A one-dimensional cluster A₂B₂C with contact forces

The real line holds two bosons A of mass 1, two bosons B of mass 5 and one particle C of mass 5. H = Σpᵢ²/2mᵢ + Σgᵢⱼδ(xᵢ − xⱼ) over ten pairs (ħ = 1), where g(AA) = 0, g(AB) = −1, g(AC) = 1, g(BB) = 1 and g(BC) = −4. Is A₂B₂C stable, and where is the bottom E of its spectrum?

Decimal bounds are rounded outwards (lower ones down, upper ones up). Percentages come from the printed bounds.

A pair of reduced mass μ has the cusp exp(−κ|x|), with κ = −μg: κ(AA) = 0 × 1/2 = 0, κ(AB) = 1 × 5/6 = 5/6, κ(AC) = −1 × 5/6 = −5/6, κ(BB) = −1 × 5/2 = −5/2 and κ(BC) = 4 × 5/2 = 10. So AB is bound at −½ × 5/6 × 1 = −5/12 and BC is bound at −½ × 10 × 4 = −20.

Hall–Post: the internal kinetic energy is the sum of the pairs' relative ones with weights (mᵢ + mⱼ)/17, and each weight divides that pair's energy. Dropping the AC and BB repulsion leaves E ≥ −4 × (5/12)/(6/17) − 2 × 20/(10/17) = −1309/18 ≥ −72.7223.

Barta: E is at least the least Hψ/ψ of any positive ψ. The product ψ of the ten cusps cancels every δ, and decays in each gap at the rate a = Σκ of the pairs spanning it. With vᵢ = −∂ᵢ ln ψ/mᵢ, the 16 orderings up to reflection have
ordering | a | v | Hψ/ψ = −Σ½mv² | probability, rounded to sum to 1
AABBC | 5/6, 5/3, 15/2, 55/3 | −5/6, −5/6, −7/6, −13/6, 11/3 | −445/9 | 0.1174
AABCB | 5/6, 5/3, 15/2, 55/6 | −5/6, −5/6, −7/6, −1/3, 11/6 | −115/9 | 0.2349
AACBB | 5/6, 5/3, 70/3, 55/6 | −5/6, −5/6, −13/3, 17/6, 11/6 | −685/9 | 0.0755
ABABC | 5/6, 25/3, 15/2, 55/3 | −5/6, −3/2, 5/6, −13/6, 11/3 | −155/3 | 0.0235
ABACB | 5/6, 25/3, 15/2, 55/6 | −5/6, −3/2, 5/6, −1/3, 11/6 | −15 | 0.0470
ABBAC | 5/6, 25/3, 125/6, 55/3 | −5/6, −3/2, −5/2, 5/2, 11/3 | −175/3 | 0.0085
ABBCA | 5/6, 25/3, 125/6, 5/6 | −5/6, −3/2, −5/2, 4, 5/6 | −1115/18 | 0.1860
ABCAB | 5/6, 25/3, 25/3, 55/6 | −5/6, −3/2, 0, −5/6, 11/6 | −265/18 | 0.0423
ABCBA | 5/6, 25/3, 25/3, 5/6 | −5/6, −3/2, 0, 3/2, 5/6 | −215/18 | 0.2326
ACABB | 5/6, 125/6, 70/3, 55/6 | −5/6, −4, −5/2, 17/6, 11/6 | −1295/18 | 0.0060
ACBAB | 5/6, 125/6, 25/3, 55/6 | −5/6, −4, 5/2, −5/6, 11/6 | −1165/18 | 0.0169
BAABC | 55/6, 25/3, 15/2, 55/3 | −11/6, 5/6, 5/6, −13/6, 11/3 | −490/9 | 0.0021
BAACB | 55/6, 25/3, 15/2, 55/6 | −11/6, 5/6, 5/6, −1/3, 11/6 | −160/9 | 0.0043
BABAC | 55/6, 25/3, 125/6, 55/3 | −11/6, 5/6, −5/2, 5/2, 11/3 | −550/9 | 0.0008
BACAB | 55/6, 25/3, 25/3, 55/6 | −11/6, 5/6, 0, −5/6, 11/6 | −35/2 | 0.0019
BBAAC | 55/6, 70/3, 125/6, 55/3 | −11/6, −17/6, 5/2, 5/2, 11/3 | −205/3 | 0.0003
The least value, in AACBB, proves E ≥ −685/9 ≥ −76.1112. The probabilities go as 1/Πa, halved for ABCBA and BACAB with no separate mirror image, and averaging with their unrounded values gives E ≤ −33.7129.

The v need not be a gradient. Squaring ∂ᵢ + mᵢvᵢ proves E ≥ −max Σ½mv² whenever the separation speeds of two neighbours, before and after their exchange, add up to at least −2g: 0 for AA, 2 for AB, −2 for AC, −2 for BB and 8 for BC. The optimum rounds to this, with v reversed and negated in mirror images.
ordering | v | Σ½mv²
AABBC | −0.71, −0.71, −0.99, −1.99, 3.26 | 39.4236
AABCB | −1.19, −1.19, −2.58, 0.16, 2.91 | 39.29135
AACBB | −0.53, −0.53, −3.1, 2.16, 1.16 | 39.3339
ABABC | −0.9, −1.5, 0.78, −1.7, 3.21 | 39.31945
ABACB | −1.24, −2.61, 0.78, −0.19, 2.9 | 39.2185
ABBAC | −0.82, −1.13, −2.13, 2.35, 2.95 | 39.3882
ABBCA | −0.74, −1.07, −2.07, 3.18, 0.58 | 39.2975
ABCAB | −1.16, −2.75, 0.33, −0.7, 2.78 | 39.4173
ABCBA | −1.27, −2.75, 0, 2.75, 1.27 | 39.4254
ACABB | −0.56, −2.87, −2.3, 2.22, 1.22 | 39.43605
ACBAB | −0.63, −3.13, 1.79, −0.73, 1.6 | 39.3674
BAABC | −1.87, 0.73, 0.73, −1.54, 3.11 | 39.3844
BAACB | −2.66, 0.71, 0.71, −0.48, 2.87 | 39.36135
BABAC | −1.62, 0.69, −1.89, 2.38, 2.88 | 39.2975
BACAB | −2.78, 0.81, 0, −0.81, 2.78 | 39.2981
BBAAC | −1.27, −2.27, 2.31, 2.31, 2.62 | 39.4116
In ABBCA, for instance, AB has −0.33 + 2.33 = 2 with BABCA, BB has 2 × (−1) = −2, BC has 5.25 + 2.75 = 8 with ABCBA and CA has −2.6 + 0.6 = −2 with ABBAC. Hence E ≥ −39.43605.

For an upper bound, let the rate in a gap depend freely on the two groups that it separates: a = 0.96 for A–AB₂C, 11.1 for B–A₂BC, 17.8 for C–A₂B₂, 1.9 for A₂–B₂C, 10.9 for AB–ABC, 19 for AC–AB₂, 20.2 for B₂–A₂C and 10.6 for BC–A₂B.
ordering | probability | v | Σ½mv² | contacts Σga
AABBC | 0.1258 | −0.96, −0.94, −1.74, −1.44, 3.56 | 45.34 | −1.9 + 10.6 − 71.2 = −62.5
AABCB | 0.2018 | −0.96, −0.94, −1.74, −0.1, 2.22 | 20.82 | −1.9 − 42.4 − 44.4 = −88.7
AACBB | 0.1059 | −0.96, −0.94, −3.66, 1.82, 2.22 | 54.99 | 1.9 − 80.8 + 11.1 = −67.8
ABABC | 0.0219 | −0.96, −1.988, 0.3, −1.44, 3.56 | 47.25 | −0.96 − 10.9 − 10.6 − 71.2 = −93.66
ABACB | 0.0352 | −0.96, −1.988, 0.3, −0.1, 2.22 | 22.73 | −0.96 − 10.9 + 10.6 − 44.4 = −45.66
ABBAC | 0.0122 | −0.96, −1.988, −1.62, 1.2, 3.56 | 49.31 | −0.96 + 10.9 − 19 + 17.8 = 8.74
ABBCA | 0.2269 | −0.96, −1.988, −1.62, 3.608, 0.96 | 49.91 | −0.96 + 10.9 − 76 + 0.96 = −65.1
ABCAB | 0.0342 | −0.96, −1.988, 0, −0.2, 2.22 | 22.68 | −0.96 − 43.6 + 10.9 − 11.1 = −44.76
ABCBA | 0.1978 | −0.96, −1.988, 0, 1.988, 0.96 | 20.68 | −0.96 − 43.6 − 43.6 − 0.96 = −89.12
ACABB | 0.0106 | −0.96, −3.608, −1.2, 1.82, 2.22 | 54.33 | 0.96 + 19 − 20.2 + 11.1 = 10.86
ACBAB | 0.0196 | −0.96, −3.608, 1.62, −0.2, 2.22 | 51.91 | 0.96 − 76 − 10.9 − 11.1 = −97.04
BAABC | 0.0019 | −2.22, 0.2, 0.3, −1.44, 3.56 | 49.25 | −11.1 − 10.6 − 71.2 = −92.9
BAACB | 0.0030 | −2.22, 0.2, 0.3, −0.1, 2.22 | 24.73 | −11.1 + 10.6 − 44.4 = −44.9
BABAC | 0.0011 | −2.22, 0.2, −1.62, 1.2, 3.56 | 51.31 | −11.1 − 10.9 − 19 + 17.8 = −23.2
BACAB | 0.0015 | −2.22, 0.2, 0, −0.2, 2.22 | 24.68 | −11.1 + 10.9 + 10.9 − 11.1 = −0.4
BBAAC | 0.0006 | −2.22, −1.82, 1.2, 1.2, 3.56 | 53.73 | 11.1 − 20.2 + 17.8 = 8.7
The unrounded entries give E ≤ −36.3027, and sums of 3, 8 and 24 such functions, with identical particles told apart and then symmetrized, give −36.7640, −37.0737 and −37.2186 (2.8 s).

Against E ≤ −37.2186, relative gaps are 95% for Hall–Post, 104% for Barta and 5.7% for the unrounded v, whose bound is −39.3451 (30 ms). Dropping the AC repulsion lowers that to −41.488. Dropping the BB repulsion lowers that to −43.830.

The same bound on the fragments gives thresholds of at least −38.9075 for A + AB₂C, at least −38.4753 for A₂ + B₂C, at least −20.8393 for BC + A₂B, at least −20.4206 for AB + ABC, at least −20.0078 for B + A₂BC, at least −2.0476 for C + A₂B₂, at least −1.0037 for AC + AB₂ and 0 for B₂ + A₂C. The upper bound is not below the value for A + AB₂C, so stability is left open.